Three-index conditions on a few orbitals: cyclopropanone (C₃H₄O), (10e, 10o)

The model geometry is C2v, with these bond lengths in Å: C1–O 1.19; C1–C2, C1–C3 1.46; C2–C3 1.54; C2–H1, C2–H2, C3–H3, C3–H4 1.08. Angle: H1–C2–C3 118°. Dihedrals: C1–C2–C3–H3 −108°, O–C1–C2–C3 180°. H is the Coulomb Hamiltonian of 10 electrons in the 10 natural orbitals of a ¹A₁ CASSCF/cc-pVDZ solution, with 10 inner orbitals (5 a₁, 1 a₂, 1 b₁, 3 b₂) kept full. This finite model is defined by its integrals in double precision, and its lower bounds say nothing about the continuum.

Orbitals (C2v labels; main atomic weights):
1 (a₁): σ(C–C); C2/C3 2p 44%, C1 2s 29%
2 (a₁): σ(C1–O); O 2p 56%, C1 2p 25%
3 (b₂): σ(C1–C2, C1–C3); C1 2p 46%, C2/C3 2p 44%
4 (a₁): σ(C2–C3); C2/C3 2p 84%
5 (b₁): π(C1–O); O 2p 65%, C1 2p 34%
6 (b₁): π*(C1–O); C1 2p 60%, O 2p 34%
7 (b₂): σ*(C2–C3); C2/C3 2p 71%, C1 2p 22%
8 (a₁): σ*(C–O, C–C); C1 2s 54%, C2/C3 2p 18%
9 (b₂): σ*(C2–C3); C2/C3 2p 37%, C2/C3 2s 34%
10 (a₁): σ*(C–O, C–C); C1 2p 47%, C2/C3 2p 15%, O 2p 10%

The determinant Φ with occupations |2222200000⟩ lies at −190.7373 hartree. E is H's lowest singlet eigenvalue, in millihartree (mEh) from there, and −E will be called the correlation energy. On which orbitals must T1 and T2′ be imposed to mend the DQG lower bound?

Energy bounds are rounded outwards (lower ones down, upper ones up). The gaps and percentages that follow come from the printed numbers.

⟨H⟩ is linear in the one- and two-electron density matrices (the moments), so its minimum under conditions that every state obeys is a lower bound, here certified in interval arithmetic. The minimizing moments are called the optimum. With annihilators a, occupations n = a†a and their total N, ⟨B†B⟩ ≥ 0 for any linear combination B of monomials aa (D), a†a† (Q) or a†a (G). For aaa (T1) or a†aa (T2), the three-electron terms cancel in ⟨B†B + BB†⟩ ≥ 0. T2′ is ⟨B†B + CC†⟩ ≥ 0, where C is of type a†aa and B adds single annihilators to it. The moments are spin-invariant, and obey the sum rules ⟨X(N − 10)⟩ = ⟨XS_z⟩ = 0 for X = 1 or a†a.

Full CI (5,072 ¹A₁ functions) gives a state Ψ with the leading weights |2222200000⟩ 0.925, |2222020000⟩ 0.023, |2122110100⟩ 0.0063, |2220202000⟩ 0.0052, |2122110001⟩ 0.0030, |2211201100⟩ 0.0030 and occupations 1.984, 1.979, 1.973, 1.971, 1.938, 0.062, 0.031, 0.028, 0.018, 0.015. Ψ proves E ≤ −139.905 and is numerically exact, so a lower bound's gap to that is its own slack. DQG gives E ≥ −160.8 in 0.4 s, a gap of 20.895 mEh, or 15% of the correlation energy.

Restricted to k orbitals, T1 and T2′ are matrices with one row for each operator, or k(2k² − k + 1) spin-adapted rows. The DQG optimum, with (uncertified) occupations 1.978, 1.976, 1.967, 1.965, 1.930, 0.072, 0.038, 0.032, 0.022, 0.018, violates them by over 10⁻⁵ on 3 of the 45 pairs, 36 of the 120 triples and 144 of the 210 quadruples of orbitals. An eigenvalue is the least value of a condition's mean square over B with coefficients of norm 1. Each line below adds the conditions on one of the most violated sets to DQG, or on all sets of a size at once, as separate matrices.
orbitals | rows | lowest eigenvalue | E ≥ | DQG gap closed
{2,6} | 14 | −0.0024 | −160.8 | 0%
{5,6} | 14 | −0.00053 | −160.8 | 0%
{2,4,6} | 48 | −0.0033 | −160.8 | 0%
{1,2,6} | 48 | −0.0031 | −160.8 | 0%
{2,6,9} | 48 | −0.0031 | −160.8 | 0%
{3,5,6,7} | 116 | −0.0046 | −160.7 | 0.5%
{3,5,6,9} | 116 | −0.0044 | −160.7 | 0.5%
{1,4,7,9} | 116 | −0.0043 | −160.3 | 2.4%
{1,2,4,6} | 116 | −0.0041 | −160.7 | 0.5%
all pairs | 630 | – | −160.8 | 0%
all triples | 5760 | – | −160.6 | 1.0%

Now grow the best of those quadruples, 1 [σ(C–C)], 4 [σ(C2–C3)] and 7, 9 [σ*(C2–C3)], by adding each time the orbital that exposes the lowest eigenvalue. The DQG optimum violates T1 on the set. Take B₁ = a₇↑a₁↓a₁↑, B₂ = a₇↑a₄↑a₁↓, B₃ = a₉↑a₁↓a₁↑ and B₄ = a₉↑a₄↑a₁↓ (braces are anticommutators).
rounded mean of | Ψ | DQG
{B₁†, B₁} = n₁↑n₁↓n₇↑ + (1−n₁↑)(1−n₁↓)(1−n₇↑) = 1 − n₁↑ − n₁↓ − n₇↑ + n₁↑n₁↓ + n₁↑n₇↑ + n₁↓n₇↑ | 0.01499 | 0.01899
{B₂†, B₂} = n₁↓n₄↑n₇↑ + (1−n₁↓)(1−n₄↑)(1−n₇↑) | 0.00601 | 0.00754
{B₃†, B₃} = n₁↑n₁↓n₉↑ + (1−n₁↑)(1−n₁↓)(1−n₉↑) | 0.00677 | 0.00628
{B₄†, B₄} = n₁↓n₄↑n₉↑ + (1−n₁↓)(1−n₄↑)(1−n₉↑) | 0.00613 | 0.00497
{B₁†, B₂} = −[n₁↓n₇↑ − (1−n₁↓)(1−n₇↑)]a†₁↑a₄↑ = (1 − n₁↓ − n₇↑)a†₁↑a₄↑ | −0.00120 | −0.00237
{B₁†, B₃} = [n₁↑n₁↓ − (1−n₁↑)(1−n₁↓)]a†₇↑a₉↑ = −(1 − n₁↑ − n₁↓)a†₇↑a₉↑ | 0.00026 | −0.00062
{B₁†, B₄} = −[n₁↓ + (1−n₁↓)]a†₁↑a†₇↑a₉↑a₄↑ = −a†₁↑a†₇↑a₉↑a₄↑ | −0.00403 | −0.00512
{B₂†, B₃} = −[n₁↓ + (1−n₁↓)]a†₄↑a†₇↑a₉↑a₁↑ = −a†₄↑a†₇↑a₉↑a₁↑ | −0.00088 | −0.00033
{B₂†, B₄} = [n₁↓n₄↑ − (1−n₁↓)(1−n₄↑)]a†₇↑a₉↑ = −(1 − n₁↓ − n₄↑)a†₇↑a₉↑ | −0.00335 | −0.00390
{B₃†, B₄} = −[n₁↓n₉↑ − (1−n₁↓)(1−n₉↑)]a†₁↑a₄↑ = (1 − n₁↓ − n₉↑)a†₁↑a₄↑ | −0.00180 | −0.00248
For B = B₁ + 2B₂ + B₃ + 3B₄, the last column gives ⟨B†B + BB†⟩ = 0.01899 + 4×0.00754 + 0.00628 + 9×0.00497 − 4×0.00237 − 2×0.00062 − 6×0.00512 − 4×0.00033 − 12×0.00390 − 6×0.00248 = −0.00428, against 0.01799 in Ψ.
The DQG optimum violates T2′ on the set. Take B₁ = a†₉↓a₇↑a₁↑, B₂ = a†₉↓a₇↑a₄↑ and B₃ = a†₉↓a₉↑a₄↑.
rounded mean of | Ψ | DQG
{B₁†, B₁} = n₁↑n₇↑(1−n₉↓) + (1−n₁↑)(1−n₇↑)n₉↓ = n₉↓ + n₁↑n₇↑ − n₁↑n₉↓ − n₇↑n₉↓ | 0.0131 | 0.0156
{B₂†, B₂} = n₄↑n₇↑(1−n₉↓) + (1−n₄↑)(1−n₇↑)n₉↓ | 0.0056 | 0.0040
{B₃†, B₃} = n₄↑n₉↑(1−n₉↓) + (1−n₄↑)(1−n₉↑)n₉↓ | 0.0063 | 0.0040
{B₁†, B₂} = [n₇↑(1−n₉↓) − (1−n₇↑)n₉↓]a†₁↑a₄↑ = (n₇↑ − n₉↓)a†₁↑a₄↑ | 0.0001 | 0.0004
{B₁†, B₃} = [(1−n₉↓) + n₉↓]a†₁↑a†₇↑a₉↑a₄↑ = a†₁↑a†₇↑a₉↑a₄↑ | 0.0040 | 0.0051
{B₂†, B₃} = [n₄↑(1−n₉↓) − (1−n₄↑)n₉↓]a†₇↑a₉↑ = (n₄↑ − n₉↓)a†₇↑a₉↑ | −0.0039 | −0.0039
For B = B₁ − 2B₂ − 2B₃, the last column gives ⟨B†B + BB†⟩ = 0.0156 + 4×0.0040 + 4×0.0040 − 4×0.0004 − 4×0.0051 − 8×0.0039 = −0.0056, against 0.0131 in Ψ. With 116 rows on {1,4,7,9} (0.4 s), E ≥ −160.3: 2.4% of the DQG gap is closed.

Adding orbital 2, 3, 5, 6, 8 or 10 would expose an eigenvalue of −0.0042, −0.0017, −0.0011, −0.0020, −0.0013 or −0.00084, so 2 [σ(C1–O)] is next. The previous optimum violates T1 on the enlarged set. Take B₁ = a₇↑a₂↑a₁↑, B₂ = a₇↑a₄↑a₂↑, B₃ = a₉↑a₂↑a₁↑ and B₄ = a₉↑a₄↑a₂↑.
rounded mean of | Ψ | optimum
{B₁†, B₁} = n₁↑n₂↑n₇↑ + (1−n₁↑)(1−n₂↑)(1−n₇↑) = 1 − n₁↑ − n₂↑ − n₇↑ + n₁↑n₂↑ + n₁↑n₇↑ + n₂↑n₇↑ | 0.0139 | 0.0169
{B₂†, B₂} = n₂↑n₄↑n₇↑ + (1−n₂↑)(1−n₄↑)(1−n₇↑) | 0.0057 | 0.0062
{B₃†, B₃} = n₁↑n₂↑n₉↑ + (1−n₁↑)(1−n₂↑)(1−n₉↑) | 0.0060 | 0.0045
{B₄†, B₄} = n₂↑n₄↑n₉↑ + (1−n₂↑)(1−n₄↑)(1−n₉↑) | 0.0061 | 0.0041
{B₁†, B₂} = −[n₂↑n₇↑ − (1−n₂↑)(1−n₇↑)]a†₁↑a₄↑ = (1 − n₂↑ − n₇↑)a†₁↑a₄↑ | −0.0009 | −0.0013
{B₁†, B₃} = [n₁↑n₂↑ − (1−n₁↑)(1−n₂↑)]a†₇↑a₉↑ = −(1 − n₁↑ − n₂↑)a†₇↑a₉↑ | −0.0004 | −0.0001
{B₁†, B₄} = −[n₂↑ + (1−n₂↑)]a†₁↑a†₇↑a₉↑a₄↑ = −a†₁↑a†₇↑a₉↑a₄↑ | −0.0040 | −0.0048
{B₂†, B₃} = −[n₂↑ + (1−n₂↑)]a†₄↑a†₇↑a₉↑a₁↑ = −a†₄↑a†₇↑a₉↑a₁↑ | −0.0009 | −0.0010
{B₂†, B₄} = [n₂↑n₄↑ − (1−n₂↑)(1−n₄↑)]a†₇↑a₉↑ = −(1 − n₂↑ − n₄↑)a†₇↑a₉↑ | −0.0040 | −0.0038
{B₃†, B₄} = −[n₂↑n₉↑ − (1−n₂↑)(1−n₉↑)]a†₁↑a₄↑ = (1 − n₂↑ − n₉↑)a†₁↑a₄↑ | −0.0015 | −0.0020
For B = B₁ + 2B₂ + B₃ + 3B₄, the last column gives ⟨B†B + BB†⟩ = 0.0169 + 4×0.0062 + 0.0045 + 9×0.0041 − 4×0.0013 − 2×0.0001 − 6×0.0048 − 4×0.0010 − 12×0.0038 − 6×0.0020 = −0.0127, against 0.0086 in Ψ. With 230 rows on {1,2,4,7,9} (0.5 s), E ≥ −159.18: 7.8% of the DQG gap is closed.

Adding orbital 3, 5, 6, 8 or 10 would expose an eigenvalue of −0.0037, −0.0025, −0.0037, −0.0023 or −0.0021, so 3 [σ(C1–C2, C1–C3)] is next. The previous optimum violates T1 on the enlarged set. Take B₁ = a₇↑a₃↓a₃↑, B₂ = a₉↑a₁↓a₁↑ and B₃ = a₉↑a₃↓a₃↑, with {B₁†, B₂} = 0.
rounded mean of | Ψ | optimum
{B₁†, B₁} = n₃↑n₃↓n₇↑ + (1−n₃↑)(1−n₃↓)(1−n₇↑) = 1 − n₃↑ − n₃↓ − n₇↑ + n₃↑n₃↓ + n₃↑n₇↑ + n₃↓n₇↑ | 0.01249 | 0.00988
{B₂†, B₂} = n₁↑n₁↓n₉↑ + (1−n₁↑)(1−n₁↓)(1−n₉↑) | 0.00677 | 0.00810
{B₃†, B₃} = n₃↑n₃↓n₉↑ + (1−n₃↑)(1−n₃↓)(1−n₉↑) | 0.00858 | 0.00709
{B₁†, B₃} = [n₃↑n₃↓ − (1−n₃↑)(1−n₃↓)]a†₇↑a₉↑ = −(1 − n₃↑ − n₃↓)a†₇↑a₉↑ | 0.00691 | 0.00770
{B₂†, B₃} = [n₉↑ + (1−n₉↑)]a†₁↑a†₁↓a₃↓a₃↑ = a†₁↑a†₁↓a₃↓a₃↑ | 0.00252 | 0.00384
For B = 2B₁ + B₂ − 3B₃, the last column gives ⟨B†B + BB†⟩ = 4×0.00988 + 0.00810 + 9×0.00709 − 12×0.00770 − 6×0.00384 = −0.00401, against 0.03591 in Ψ.
The previous optimum violates T2′ on the enlarged set. Take B₁ = a†₉↓a₄↑a₃↑, B₂ = a†₄↓a₇↑a₃↑, B₃ = a†₃↓a₇↑a₄↑ and B₄ = a†₄↓a₉↑a₃↑, with {B₃†, B₄} = 0.
rounded mean of | Ψ | optimum
{B₁†, B₁} = n₃↑n₄↑(1−n₉↓) + (1−n₃↑)(1−n₄↑)n₉↓ = n₉↓ + n₃↑n₄↑ − n₃↑n₉↓ − n₄↑n₉↓ | 0.96964 | 0.96989
{B₂†, B₂} = n₃↑(1−n₄↓)n₇↑ + (1−n₃↑)n₄↓(1−n₇↑) | 0.01337 | 0.01041
{B₃†, B₃} = (1−n₃↓)n₄↑n₇↑ + n₃↓(1−n₄↑)(1−n₇↑) | 0.00713 | 0.00760
{B₄†, B₄} = n₃↑(1−n₄↓)n₉↑ + (1−n₃↑)n₄↓(1−n₉↑) | 0.00956 | 0.00651
{B₁†, B₂} = −[n₃↑ + (1−n₃↑)]a†₄↑a†₄↓a₉↓a₇↑ = −a†₄↑a†₄↓a₉↓a₇↑ | 0.03065 | 0.03421
{B₁†, B₃} = [n₄↑ + (1−n₄↑)]a†₃↑a†₃↓a₉↓a₇↑ = a†₃↑a†₃↓a₉↓a₇↑ | 0.03299 | 0.03341
{B₁†, B₄} = −[n₃↑ + (1−n₃↑)]a†₄↑a†₄↓a₉↓a₉↑ = −a†₄↑a†₄↓a₉↓a₉↑ | 0.01945 | 0.01515
{B₂†, B₃} = −[n₇↑ + (1−n₇↑)]a†₃↑a†₃↓a₄↓a₄↑ = −a†₃↑a†₃↓a₄↓a₄↑ | −0.00271 | −0.00316
{B₂†, B₄} = [n₃↑(1−n₄↓) − (1−n₃↑)n₄↓]a†₇↑a₉↑ = (n₃↑ − n₄↓)a†₇↑a₉↑ | 0.00712 | 0.00769
For B = B₁ − 18B₂ − 10B₃ + 18B₄, the last column gives ⟨B†B + BB†⟩ = 0.96989 + 324×0.01041 + 100×0.00760 + 324×0.00651 − 36×0.03421 − 20×0.03341 + 36×0.01515 − 360×0.00316 − 648×0.00769 = −0.26311, against 2.45960 in Ψ. With 402 rows on {1,2,3,4,7,9} (0.8 s), E ≥ −158.52: 11% of the DQG gap is closed.

Adding orbital 5, 6, 8 or 10 would expose an eigenvalue of −0.0023, −0.0035, −0.0074 or −0.0043, so 8 [σ*(C–O, C–C)] is next. The previous optimum violates T1 on the enlarged set. Take B₁ = a₉↑a₈↑a₃↑, B₂ = a₉↑a₇↑a₂↑ and B₃ = a₉↑a₇↑a₄↑.
rounded mean of | Ψ | optimum
{B₁†, B₁} = n₃↑n₈↑n₉↑ + (1−n₃↑)(1−n₈↑)(1−n₉↑) = 1 − n₃↑ − n₈↑ − n₉↑ + n₃↑n₈↑ + n₃↑n₉↑ + n₈↑n₉↑ | 0.00639 | 0.00515
{B₂†, B₂} = n₂↑n₇↑n₉↑ + (1−n₂↑)(1−n₇↑)(1−n₉↑) | 0.00926 | 0.00474
{B₃†, B₃} = n₄↑n₇↑n₉↑ + (1−n₄↑)(1−n₇↑)(1−n₉↑) | 0.00302 | 0.00265
{B₁†, B₂} = [n₉↑ + (1−n₉↑)]a†₃↑a†₈↑a₇↑a₂↑ = a†₃↑a†₈↑a₇↑a₂↑ | −0.00111 | −0.00158
{B₁†, B₃} = [n₉↑ + (1−n₉↑)]a†₃↑a†₈↑a₇↑a₄↑ = a†₃↑a†₈↑a₇↑a₄↑ | −0.00239 | −0.00342
{B₂†, B₃} = [n₇↑n₉↑ − (1−n₇↑)(1−n₉↑)]a†₂↑a₄↑ = −(1 − n₇↑ − n₉↑)a†₂↑a₄↑ | −0.00279 | −0.00156
For B = B₁ + B₂ + 2B₃, the last column gives ⟨B†B + BB†⟩ = 0.00515 + 0.00474 + 4×0.00265 − 2×0.00158 − 4×0.00342 − 4×0.00156 = −0.00259, against 0.00479 in Ψ. With 644 rows on {1,2,3,4,7,8,9} (1.6 s), E ≥ −155.41: 26% of the DQG gap is closed.

Adding orbital 5, 6 or 10 would expose an eigenvalue of −0.0023, −0.0026 or −0.0065, so 10 [σ*(C–O, C–C)] is next. With 968 rows on {1,2,3,4,7,8,9,10} (4.6 s), E ≥ −147.79: 62% of the DQG gap is closed.

Adding orbital 5 or 6 would expose an eigenvalue of −0.0025 or −0.0036, so 6 [π*(C1–O)] is next. With 1,386 rows on {1,2,3,4,6,7,8,9,10} (5.3 s), E ≥ −146.23: 70% of the DQG gap is closed.

Orbital 5 [π(C1–O)] comes last. With 1,910 rows on {1,2,3,4,5,6,7,8,9,10} (8.7 s), E ≥ −140.473: 97% of the DQG gap is closed, and 0.568 mEh (0.41% of the correlation energy) is left.

So 8 of the 10 orbitals, with 51% of the rows, bring 64% of what all 10 gain.